Moment hierarchy for a Kitaev–Heisenberg-type model on the honeycomb lattice, K = −1, J = 0.3

Spins 1/2 with Pauli matrices σ = (X, Y, Z) sit on the infinite honeycomb lattice. Its 2D cell has six sites (A1 to A6), and A4(0,−1) is A4 shifted by (0,−1) cells. Each cell's nine bonds are equivalent, with K = −1: x-bonds A1–A2, A3–A4, A5–A6; y-bonds A1–A4(0,−1), A2–A5(1,−1), A3–A6(1,0); z-bonds A1–A6, A2–A3, A4–A5.
H = Σ K σᵞᵢσᵞⱼ + J Σ σᵢ·σⱼ counts each bond once, with J = 0.3. Here γ is the bond's own axis. Bound the ground-state energy per site, e.

Bounds and proved ranges are rounded outwards (lower ends down, upper ends up). Gaps and percentages come from the printed numbers.

Let k be the mean of ⟨σᵞσᵞ⟩ over the bonds and c that of ⟨σ·σ⟩ over the bonds. Then e = −1.5 k + 0.45 c. A symmetry that permutes the bonds' axes permutes X, Y and Z with them, by a rotation that includes time reversal if the permutation is odd. One bond is diagonal in Bell states, with levels 0.1, 1.3, −0.7, −0.7. Term by term, e ≥ −(3/2) × 0.7 = −1.0500.

Any state bounds e from above. These repeat a unit along the given cell vectors, perhaps with commuting or disjoint gates on top, so that interval arithmetic can evaluate them on the infinite lattice.
optimized unit | repeated by | e ≤
18 unentangled spins | (1,1) (1,−2) | −0.5572
18 spins with 27 commuting gates exp(−iθSᶻSᶻ), one a bond, in local axes | (1,1) (1,−2) | −0.5951
one 16-site and one 2-site cluster | (1,1) (1,−2) | −0.5974
one 16-site and one 2-site cluster joined by four 4-site and one 2-site gate | (1,1) (1,−2) | −0.6092

The matrix ⟨P†Q⟩ over any list of operators is positive semidefinite in every state. A ground state averaged over symmetries keeps its energy, so entries can be equated under translations and 36 point operations, and many vanish or coincide by spin symmetries and time reversal. Optimizing over the remaining entries, or moments, is a semidefinite program, whose dual certificate is verified in interval arithmetic. The list is centred on A1, with 1 included, and reach is the sum of an operator's sites' distances from the centre, in bonds. For example, with A1, A2, A4(0,−1), A6 as sites 0 to 3, the matrix's real part includes
P \ Q | X₀ | X₁ | X₂ | iZ₀Y₂ | iZ₀Y₃
X₀ | 1 | k | ⟨X₀X₂⟩ | k | ⟨X₀X₂⟩
X₁ | k | 1 | ⟨X₁X₂⟩ | 0 | 0
X₂ | ⟨X₀X₂⟩ | ⟨X₁X₂⟩ | 1 | −⟨X₀X₂⟩ | 0
iZ₀Y₂ | k | 0 | −⟨X₀X₂⟩ | 1 | ⟨X₁X₂⟩
iZ₀Y₃ | ⟨X₀X₂⟩ | 0 | 0 | ⟨X₁X₂⟩ | 1

rung | operators added (how many) | moments | e ≥ | relative gap to −0.6092 | uncertified k, c | seconds
1 | X, Y, Z to reach 1 (12); H's own bond strings to reach 1 (9) | 4 | −0.7682 | 26% | 0.57, 0.19 | <0.1
2 | X, Y, Z to reach 6 (192); H's own bond strings to reach 7 (108) | 244 | −0.7682 | 26% | 0.57, 0.19 | 0.1
3 | other Pauli strings on bonds to reach 5 (126) | 349 | −0.6896 | 13% | 0.50, 0.13 | 0.3
4 | products of spins two steps apart to reach 2 (81) | 717 | −0.6633 | 8.9% | 0.51, 0.22 | 0.6
5 | three-spin products to reach 3 (243) | 1391 | −0.6575 | 7.9% | 0.50, 0.19 | 2
6 | X, Y, Z to reach 8 (327); H's own bond strings to reach 9 (171); other Pauli strings on bonds to reach 9 (342); products of spins two steps apart to reach 8 (810); three-spin products to reach 5 (324) | 5986 | −0.6488 | 6.5% | 0.48, 0.17 | 85
Three-spin products live on connected triples.

Starting from rung 5's −0.6575, each group of operators is either dropped or extended by one shell, and the extensions' gains were used to choose rung 6:
operators | e ≥ if dropped | next reach (how many) | moments | e ≥ if extended
X, Y, Z | −0.6642 | 7 (255) | 1658 | −0.6574
H's own bond strings | −0.6583 | 9 (171) | 1595 | −0.6572
other Pauli strings on bonds | −0.6649 | 7 (216) | 1607 | −0.6569
products of spins two steps apart | −0.6639 | 4 (243) | 1995 | −0.6516
three-spin products | −0.6633 | 5 (324) | 1954 | −0.6569
Dropping other Pauli strings on bonds costs most, 0.0074 or 15% of that rung's gap. Of the extensions that were run, that of products of spins two steps apart gains most, 0.0059 or 12% of that rung's gap.

Rung 6 raises the −1.0500 found by hand to −0.6488, with a separate certificate that isn't printed. So −0.6488 ≤ e ≤ −0.6092, which is 0.0520 to 0.0916 below the unentangled state's −0.5572. Diagonalizing 12 sites with periods (1,0) (1,−2) gives an uncertified −0.6367. Minimizing and maximizing a mean under rung 5 and e ≤ −0.6092 bounds it too.
symmetry-averaged mean | rung 6, uncertified | best trial state | proved range
k | 0.483 | 0.440 | 0.349 to 0.541
c | 0.170 | 0.112 | −0.191 to 0.448

At other values of J, rung 5 and a state with commuting gates, its repeating unit and angles chosen afresh for each row, give these bounds, beside the rung's uncertified means:
J | e ≥ | e ≤ | relative gap | k | c
−0.3 | −1.1452 | −1.0975 | 4.3% | 0.51 | 0.84
−0.1 | −0.9096 | −0.8397 | 8.3% | 0.54 | 0.71
0.1 | −0.7473 | −0.6718 | 11% | 0.54 | 0.37
0.5 | −0.6770 | −0.6557 | 3.2% | 0.18 | −0.55
0.7 | −0.9232 | −0.8476 | 8.9% | −0.18 | −1.13
1.1 | −1.7761 | −1.5983 | 11% | −0.47 | −1.50